One electron on the bare nuclei of C₃H₃FO₂ (SMILES CC(=O)C(=O)F)

The 9 nuclei of C₃H₃FO₂ are fixed by this idealized Z-matrix, in bohr and degrees:
C1
C2 C1 2.85
O3 C2 2.3 C1 124
C4 C2 2.85 C1 116 O3 180
O5 C4 2.3 C2 122 C1 0
F6 C4 2.55 C2 119 C1 180
H7 C1 2.05 C2 110 O3 −120
H8 C1 2.05 C2 110 O3 120
H9 C1 2.05 C2 109 O3 0
One nonrelativistic electron in ℝ³ has H = −½Δ − Σ Zᵢ/rᵢ in atomic units. We enclose the deepest levels of this ion, C₃H₃FO₂⁴⁵⁺.

Bounds are rounded outwards (lower ones down, upper ones up). Percentages come from the printed numbers.

Near a nucleus Z, the other 8 attract by Φ + U₁ + U₂ + …, where the multipole Uₗ has the angular mean square (Mₗrˡ)²/(2l+1), so M₁ is the field. Its 1s level should be near e = −Z²/2 − Φ. Distances are shown rounded, but all sums use them unrounded.
C1: Φ = 6/2.85 + 8/4.55 + 6/4.83 + 8/5.35 + 9/7.17 + 3×1/2.05 ≈ 9.316, so e ≈ −27.316. The fields, 0.74 from C2, 0.39 from O3, 0.28 from O5, 0.26 from C4 and 4 more, combine to M₁ = 1.41; M₂ = 0.264 and M₃ = 0.203.
C2: Φ = 2×6/2.85 + 8/2.3 + 8/4.51 + 9/4.66 + 2×1/4.04 + 1/4.02 ≈ 12.139, so e ≈ −30.139. The fields, 1.5 from O3, 0.74 from C1, 0.74 from C4, 0.42 from F6 and 4 more, combine to M₁ = 0.612; M₂ = 0.760 and M₃ = 0.391.
O3: Φ = 6/4.55 + 6/2.3 + 6/4.47 + 8/6.54 + 9/5.24 + 2×1/5.87 + 1/4.80 ≈ 8.758, so e ≈ −40.758. The fields, 1.1 from C2, 0.33 from F6, 0.30 from C4, 0.29 from C1 and 4 more, combine to M₁ = 2.05; M₂ = 0.593 and M₃ = 0.220.
C4: Φ = 6/4.83 + 6/2.85 + 8/4.47 + 8/2.3 + 9/2.55 + 2×1/5.33 + 1/6.56 ≈ 12.672, so e ≈ −30.672. The fields, 1.5 from O5, 1.4 from F6, 0.74 from C2, 0.40 from O3 and 4 more, combine to M₁ = 0.123; M₂ = 0.842 and M₃ = 0.475.
O5: Φ = 6/5.35 + 6/4.51 + 8/6.54 + 6/2.3 + 9/4.18 + 2×1/5.31 + 1/7.36 ≈ 8.948, so e ≈ −40.948. The fields, 1.1 from C4, 0.51 from F6, 0.29 from C2, 0.21 from C1 and 4 more, combine to M₁ = 2.12; M₂ = 0.615 and M₃ = 0.226.
F6: Φ = 6/7.17 + 6/4.66 + 8/5.24 + 6/2.55 + 8/4.18 + 2×1/7.73 + 1/8.66 ≈ 8.292, so e ≈ −48.792. The fields, 0.92 from C4, 0.46 from O5, 0.29 from O3, 0.28 from C2 and 4 more, combine to M₁ = 1.88; M₂ = 0.487 and M₃ = 0.154.

Cutting space into disjoint balls and their exterior, with Neumann conditions, lowers every level. For a nucleus alone in a ball of radius d, the slopes of hydrogen's regular s and p solutions at Zd give floors, in units of Z²: F (d = 1.1) has its first two levels above −0.501×81 and −0.142×81; O (d = 0.9) has its first two levels above −0.501×64 and −0.167×64; C (d = 0.8) has its first two levels above −0.509×36 and −0.193×36; H (d = 0.6) has no level under −2.557. In C4's ball the others attract by at most Σ Z/(distance − 0.8) ≈ 6/4.03 + 6/2.05 + 8/3.67 + 8/1.5 + 9/1.75 + 2×1/4.53 + 1/5.76, which rounds up to 17.7. The exterior's potential is harmonic, so it is lowest on some ball's surface. For each ball, here are that attraction, the floors under its first two levels, and the floor under the potential on its surface.
ball | others | first | second | surface
C1 | 12.2 | −30.6 | −19.2 | −19.7
C2 | 16.7 | −35.1 | −23.7 | −24.2
O3 | 11.8 | −43.9 | −22.5 | −20.7
C4 | 17.7 | −36.1 | −24.7 | −25.2
O5 | 12.1 | −44.2 | −22.8 | −21.0
F6 | 11.8 | −52.4 | −23.4 | −20.0
H7 (the worst H) | 12.4 | −15.0 | – | −14.1
So at most 6 levels lie under ρ = −25.2, set by C4's surface, and the ground energy is at least −52.4, against −1058 for the united atom.

With that count, Temple's lower bound lies about σ²/(−25.2 − e) under the energy of a trial function with variance σ². A plain 1s has σ² ≈ M₁²/Z² + 9M₂²/2Z⁴ + 45M₃²/Z⁶. The factor 1 + Σ Uₗ(1/(lZ²) + r/((l+1)Z)), over l ≤ L, cancels those multipoles and gains about 9M₁²/4Z⁴ + 15M₂²/2Z⁶ + 525M₃²/8Z⁸.
C1: σ² ≈ 1.41²/36 + 0.264²/288 + 0.203²/1037 ≈ 0.056, and with every remainder bounded it is at most 0.056, costing 0.056/2.12 = 0.026. Polarizing gains 0.0035 + 1.1×10⁻⁵ + 1.6×10⁻⁶, and leaves σ² ≤ 0.00062, 0.00018, 0.00013 for L = 1, 2, 3.
C2: σ² ≈ 0.612²/36 + 0.760²/288 + 0.391²/1037 ≈ 0.013, and with every remainder bounded it is at most 0.013, costing 0.013/4.94 = 0.0026. Polarizing gains 0.00065 + 9.3×10⁻⁵ + 6.0×10⁻⁶, and leaves σ² ≤ 0.0024, 0.00022, 3.3×10⁻⁵ for L = 1, 2, 3.
O3: σ² ≈ 2.05²/64 + 0.593²/910 + 0.220²/5825 ≈ 0.066, and with every remainder bounded it is at most 0.067, costing 0.067/15.6 = 0.0043. Polarizing gains 0.0023 + 1.0×10⁻⁵ + 1.9×10⁻⁷, and leaves σ² ≤ 0.00060, 5.6×10⁻⁵, 4.4×10⁻⁵ for L = 1, 2, 3.
C4: σ² ≈ 0.123²/36 + 0.842²/288 + 0.475²/1037 ≈ 0.0031, and with every remainder bounded it is at most 0.0033, costing 0.0033/5.47 = 0.00060. Polarizing gains 2.6×10⁻⁵ + 0.00011 + 8.8×10⁻⁶, and leaves σ² ≤ 0.0029, 0.00030, 3.2×10⁻⁵ for L = 1, 2, 3.
O5: σ² ≈ 2.12²/64 + 0.615²/910 + 0.226²/5825 ≈ 0.071, and with every remainder bounded it is at most 0.071, costing 0.071/15.7 = 0.0045. Polarizing gains 0.0025 + 1.1×10⁻⁵ + 2.0×10⁻⁷, and leaves σ² ≤ 0.00066, 6.3×10⁻⁵, 4.9×10⁻⁵ for L = 1, 2, 3.
F6: σ² ≈ 1.88²/81 + 0.487²/1458 + 0.154²/11810 ≈ 0.044, and with every remainder bounded it is at most 0.044, costing 0.044/23.6 = 0.0019. Polarizing gains 0.0012 + 3.3×10⁻⁶ + 3.6×10⁻⁸, and leaves σ² ≤ 0.00023, 1.5×10⁻⁵, 1.2×10⁻⁵ for L = 1, 2, 3.

Lehmann's method treats the 6 functions together: if (H−λ)(H−ρ) is negative on the span of m of them, m levels lie between λ and ρ. Terms between sites are bounded by Cauchy–Schwarz. This and Ritz's upper bounds take 0.7 s of interval arithmetic. The table has each level's enclosure without polarization, its widths before rounding as L grows, and the best enclosure.
level | near | L=0 | widths at L=1, 2, 3 | best | width/Φ
1 | F6 | [−48.7943, −48.7923] | 1×10⁻⁵, 5×10⁻⁷, 4×10⁻⁷ | [−48.7936012, −48.7936007] | 6×10⁻⁶%
2 | O5 | [−40.9521, −40.9475] | 4×10⁻⁵, 4×10⁻⁶, 3×10⁻⁶ | [−40.949999, −40.949995] | 4×10⁻⁵%
3 | O3 | [−40.7624, −40.7580] | 4×10⁻⁵, 3×10⁻⁶, 2×10⁻⁶ | [−40.760370, −40.760366] | 5×10⁻⁵%
4 | C4 | [−30.67305, −30.67244] | 0.0005, 6×10⁻⁵, 8×10⁻⁶ | [−30.672601, −30.672591] | 8×10⁻⁵%
5 | C2 | [−30.1417, −30.1390] | 0.0005, 5×10⁻⁵, 9×10⁻⁶ | [−30.139858, −30.139848] | 8×10⁻⁵%
6 | C1 | [−27.343, −27.315] | 0.0003, 8×10⁻⁵, 5×10⁻⁵ | [−27.31935, −27.31928] | 0.0008%

The O levels spread over at least 0.189, from O5 up to O3. The C levels spread over at least 3.35, from C4 up to C1. To more digits C1's e is in [−27.3158297, −27.3158296], so level 6 lies between 0.00345 and 0.00353 below it. The balls' −52.4 was 7.4% too low.